Casimir bounds for a Heisenberg magnet on a graph of seven sites and nine bonds

Site i has spin sᵢ and spin vector Sᵢ (ħ = 1). Enclose the lowest eigenvalue E₀ of
  (a) H = S₁·S₂ + 2S₁·S₃ + 2S₂·S₃ + S₂·S₄ + S₂·S₅ + 2S₃·S₄ + 2S₃·S₅ + 2S₅·S₆ + S₆·S₇, with all spins 1/2
  (b) H = S₁·S₂ + S₁·S₃ + S₂·S₃ + S₂·S₄ + S₂·S₅ + S₃·S₄ + S₃·S₅ + S₅·S₆ + S₆·S₇, with all spins 1/2

Bounds are rounded outwards (lower ones down, upper ones up). Percentages come from the rounded numbers as printed.

(a) Giving each term its own lowest eigenvalue, E₀ ≥ −21/2. Larger blocks can do better, and the addition of angular momenta solves some of them.

If the spins of two groups of sites add up to p ≥ q, the scalar product of their spin vectors is at least −q(p + 1). Allowing stars (a site with some of its neighbours), write H as the sum of the left sides in
  S₅·S₆ ≥ −(1/2)·(3/2) = −3/4
  S₂·(S₁ + S₄ + S₅) ≥ −(1/2)·(5/2) = −5/4
  2S₃·(S₁ + S₂ + S₄ + S₅) ≥ −2·(1/2)·3 = −3
  S₆·(S₅ + S₇) ≥ −(1/2)·2 = −1
The shared terms add up: 1 + 1 = 2 for S₅·S₆. So E₀ ≥ −6.

Over all pairs of a group with total spin S, Σ Sᵢ·Sⱼ = [S(S+1) − Σ sᵢ(sᵢ+1)]/2. Allowing fully connected groups, write H as the sum of the left sides in
  S₃·(S₁ + S₄ + S₅) ≥ −5/4
  S₅·(S₂ + S₃ + S₆) ≥ −5/4
  S₆·(S₅ + S₇) ≥ −1
  S₁·S₂ + S₁·S₃ + S₂·S₃ ≥ (3/4 − 3·(3/4))/2 = −3/4
  S₂·S₃ + S₂·S₄ + S₃·S₄ ≥ −3/4
Here 1 + 1 = 2 for S₁·S₃, S₃·S₄, S₃·S₅, S₅·S₆, S₂·S₃. So E₀ ≥ −5. Allowing bipartite blocks (two groups with every bond between them) gains nothing.

For an upper bound, take 2a + b − c − d, where a = (1,2)(3,4)(5,6), b = (1,3)(2,5)(4,6), c = (1,6)(2,4)(3,5), d = (1,3)(2,4)(6,7) are products of singlets (↑↓ − ↓↑)/√2, with the free spin up. Between two of them, Sᵢ·Sⱼ is −3/4 or 3/4 times the overlap if their bonds link i to j in an odd or even number of steps, and otherwise 0. So
  ⟨a|H|a⟩ = (3/4)(−1 − 2 − 2) = −15/4
  ⟨a|b⟩ = 1/4, ⟨a|H|b⟩ = (3/16)(−1 − 2 + 2 − 1 − 1 − 2 − 2 − 2) = −27/16
  ⟨a|c⟩ = −1/4, ⟨a|H|c⟩ = (−3/16)(−1 − 2 + 2 − 1 − 1 − 2 − 2 − 2) = 27/16
  ⟨a|d⟩ = −1/4, ⟨a|H|d⟩ = (−3/16)(−1 − 2 + 2 − 1 − 2 − 2 − 1) = 21/16
  ⟨b|H|b⟩ = (3/4)(−2 − 1) = −9/4
  ⟨b|c⟩ = −1/4, ⟨b|H|c⟩ = (−3/16)(−1 − 2 + 2 − 1 − 1 − 2 − 2 − 2) = 27/16
  ⟨b|d⟩ = −1/4, ⟨b|H|d⟩ = (−3/16)(−2 − 1 − 1 − 2 − 1) = 21/16
  ⟨c|H|c⟩ = (3/4)(−1 − 2) = −9/4
  ⟨c|d⟩ = 1/4, ⟨c|H|d⟩ = (3/16)(−2 − 1 − 2 − 2 − 1) = −3/2
  ⟨d|H|d⟩ = (3/4)(−2 − 1 − 1) = −3
and ⟨H⟩ = [4·(−15/4) + 4·(−27/16) − 4·(27/16) − 4·(21/16) − 9/4 − 2·(27/16) − 2·(21/16) − 9/4 + 2·(−3/2) − 3]/[4 + 4·(1/4) − 4·(−1/4) − 4·(−1/4) + 1 − 2·(−1/4) − 2·(−1/4) + 1 + 2·(1/4) + 1] = −201/46 ≤ −4.3695.

Hence −5 ≤ E₀ ≤ −4.3695, a gap of 14% of the trial energy's depth below the spectrum's mean (at 0). Numerically (uncertified) E₀ ≈ −4.5468, so the lower bound has 72% of the slack.

(b) Term by term, E₀ ≥ −27/4.

Allowing stars, write H as the sum of the left sides in
  S₂·(S₁ + S₃ + S₄ + S₅) ≥ −(1/2)·3 = −3/2
  S₃·(S₁ + S₄ + S₅) ≥ −5/4
  S₆·(S₅ + S₇) ≥ −1
So E₀ ≥ −15/4 = −3.75.

Allowing fully connected groups, write H as the sum of the left sides in
  (2/3)S₂·(S₁ + S₄ + S₅) ≥ −(2/3)·(1/2)·(5/2) = −5/6
  (2/3)S₃·(S₁ + S₄ + S₅) ≥ −5/6
  S₆·(S₅ + S₇) ≥ −1
  (1/3)[S₁·S₂ + S₁·S₃ + S₂·S₃] ≥ (1/3)(3/4 − 3·(3/4))/2 = −1/4
  (1/3)[S₂·S₃ + S₂·S₄ + S₃·S₄] ≥ −1/4
  (1/3)[S₂·S₃ + S₂·S₅ + S₃·S₅] ≥ −1/4
Here 2/3 + 1/3 = 1 for S₁·S₂, S₂·S₄, S₂·S₅, S₁·S₃, S₃·S₄, S₃·S₅; 1/3 + 1/3 + 1/3 = 1 for S₂·S₃. So E₀ ≥ −41/12 ≥ −3.4167. Allowing bipartite blocks gains nothing.

For an upper bound, take −3a + 5b − 5c + 4d, where a = (1,2)(3,4)(5,6), b = (1,3)(2,5)(6,7), c = (2,4)(3,5)(6,7), d = (1,2)(3,4)(6,7). So
  ⟨a|H|a⟩ = (3/4)(−1 − 1 − 1) = −9/4
  ⟨a|b⟩ = −1/8, ⟨a|H|b⟩ = (−3/32)(−1 − 1 + 1 − 1 − 1 − 1 − 1 − 1 − 1) = 21/32
  ⟨a|c⟩ = 1/8, ⟨a|H|c⟩ = (3/32)(−1 − 1 + 1 − 1 − 1 − 1 − 1 − 1 − 1) = −21/32
  ⟨a|d⟩ = −1/2, ⟨a|H|d⟩ = (−3/8)(−1 − 1 − 1 − 1) = 3/2
  ⟨b|H|b⟩ = (3/4)(−1 − 1 − 1) = −9/4
  ⟨b|c⟩ = −1/4, ⟨b|H|c⟩ = (−3/16)(−1 − 1 + 1 − 1 − 1 − 1 − 1 − 1) = 9/8
  ⟨b|d⟩ = 1/4, ⟨b|H|d⟩ = (3/16)(−1 − 1 + 1 − 1 − 1 − 1 − 1 − 1) = −9/8
  ⟨c|H|c⟩ = (3/4)(−1 − 1 − 1) = −9/4
  ⟨c|d⟩ = −1/4, ⟨c|H|d⟩ = (−3/16)(−1 − 1 + 1 − 1 − 1 − 1 − 1 − 1) = 9/8
  ⟨d|H|d⟩ = (3/4)(−1 − 1 − 1) = −9/4
and ⟨H⟩ = [9·(−9/4) − 30·(21/32) + 30·(−21/32) − 24·(3/2) + 25·(−9/4) − 50·(9/8) + 40·(−9/8) + 25·(−9/4) − 40·(9/8) + 16·(−9/4)]/[9 − 30·(−1/8) + 30·(1/8) − 24·(−1/2) + 25 − 50·(−1/4) + 40·(1/4) + 25 − 40·(−1/4) + 16] = −3123/1016 ≤ −3.0738.

Hence −3.4167 ≤ E₀ ≤ −3.0738, a gap of 11% of the trial energy's depth below the spectrum's mean (at 0). Numerically E₀ ≈ −3.1421, so the lower bound has 80% of the slack.